The head of the 2 ← 0 band of ⁹Be¹⁹F

For the ²Σ⁺ state of ⁹Be¹⁹F, with electron spin ignored, let ρ = r/(1.375 Å) > 0 be the scaled bond length and z = 1 − 1/ρ. At rotational quantum number J, in cm⁻¹,

H_J = 1.459(−d²/dρ² + J(J + 1)/ρ²) + V, V = 259600z² − 183000z³ − 103000z⁴ − 3000z⁵ + 1200000z⁶.

The constant B = 1.459 belongs to the reduced mass 6.1126 u. V was fitted to CCSD(T)/def2-TZVPP energies from 1.15 to 1.80 Å (rms error 3 cm⁻¹ about its unrounded minimum) and made to keep a single well outside that range; the rounded numbers define H_J.

Its eigenvalues are E(v, J), v = 0, 1, …. The R branch has lines R(J) = E(2, J + 1) − E(0, J). Find a J at which they stop rising and turn back, and prove it. All claims are about this model, not about experiment.

Bounds, including derived ones, are rounded outwards (lower ones down, upper ones up). Widths come from the rounded bounds, not all of which are printed.

An uncertified grid solution has rotational constants B₀ = 1.45014 and B₂ = 1.41505. With m = J + 1 the lines are then near 2404.67 + 2.86519m − 0.03509m², highest at J ≈ 39.8. The centrifugal term −4Dm³, with D = 1.459²/259600 = 8.20×10⁻⁶, moves this to 37.7, and the grid's own lines peak at J = 38. A proof needs opposite signs for

R(38) − R(37) = E(2, 39) − E(2, 38) − E(0, 38) + E(0, 37),
R(39) − R(38) = E(2, 40) − E(2, 39) − E(0, 39) + E(0, 38).

Upper bounds alone decide neither. Sharp lower bounds up to v = 2 need a rough one on v = 3. Sturm's theorem gives V ≥ 199000(z + 0.001)² − 2 on z < 1. This Kratzer potential has the exact levels 199000·1.001²·(1 − g/n²) − 2, with g = 199000/1.459 = 136394.791 and n = v + ½ + √(g + (J + ½)²). Hence E(3, 37) ≥ 5702 (n = 374.715626), E(3, 38) ≥ 5808 (n = 374.817978), E(3, 39) ≥ 5916 (n = 374.922995) and E(3, 40) ≥ 6027 (n = 375.030673).

At J = 39, the 3 functions ρ^(416.2 + k) exp(−408ρ), k = 0, 1, 2, have Ritz values θ = 2855.76, 4040.42, 5206.69, rounded up. The residuals (H − θᵢ)φᵢ of the Ritz vectors have the Gram matrix

G ≈ [335.3, −125.9, 57.80; −125.9, 1414, −584.9; 57.80, −584.9, 3288].

The distances to 5916 are d = 3060, 1876, 709.3. Lehmann's lower bounds are the eigenvalues of the matrix form of Temple's formula,

θᵢδᵢⱼ − Gᵢⱼ/√(dᵢdⱼ) ≈ [2855.65, 0.05, −0.04; 0.05, 4039.66, 0.51; −0.04, 0.51, 5202.05],

namely E(0, 39) ≥ 2855.64, E(1, 39) ≥ 4039.65 and E(2, 39) ≥ 5202.04.

The table's first two rows take their upper bounds from ρ^416.2 to ρ^418.2, times exp(−408ρ), and each later row adds one power at either end. Widths of enclosures are relative to 2B = 2.918, the spacing of lines near the band's origin. Bounds that are not printed are kept to 6 decimals. Lehmann's times leave out optimizing the Kratzer potential and the exponents.

lower bounds | width of E(0, 39) | width of E(2, 39) | R(38) − R(37) | R(39) − R(38) | time
Kratzer | 2500% | 11200% | [−400, 400] | [−399, 400] | 200 ms
Lehmann, 3 functions | 4.1% | 159% | [−4.9, 4.9] | [−5.0, 4.9] | 20 ms
Lehmann, 5 functions | 0.0039% | 152% | [−4.4, 4.5] | [−4.5, 4.4] | 30 ms
Lehmann, 7 functions | 0.00017% | 0.19% | [0.029, 0.042] | [−0.047, −0.035] | 30 ms
Lehmann, 9 functions | 3.4×10⁻⁵% | 0.0059% | [0.03532, 0.03564] | [−0.04110, −0.04070] | 40 ms
Lehmann, 11 functions | 3.4×10⁻⁵% | 0.00010% | [0.035494, 0.035502] | [−0.040886, −0.040877] | 50 ms

Both signs are first decided with 7 functions. The last row gives

J | E(0, J) | E(2, J + 1) | R(J)
37 | [2636.066705, 2636.066706] | [5097.307211, 5097.307214] | [2461.240505, 2461.240509]
38 | [2744.488510, 2744.488511] | [5205.764514, 5205.764517] | [2461.276003, 2461.276007]
39 | [2855.665897, 2855.665898] | [5316.901019, 5316.901023] | [2461.235121, 2461.235126]

So the R branch of ⁹Be¹⁹F turns back at J = 38, about 56.6 cm⁻¹ above the band's origin. The rigid estimate 39.8 is 2 lines too late, and the corrected one, 37.7, names the right line.

Gaps and ratios use the printed bounds unless stated. Intermediate decimals and uncertified values are each rounded from full precision, but the formula for the lines and both estimates of J use the printed constants.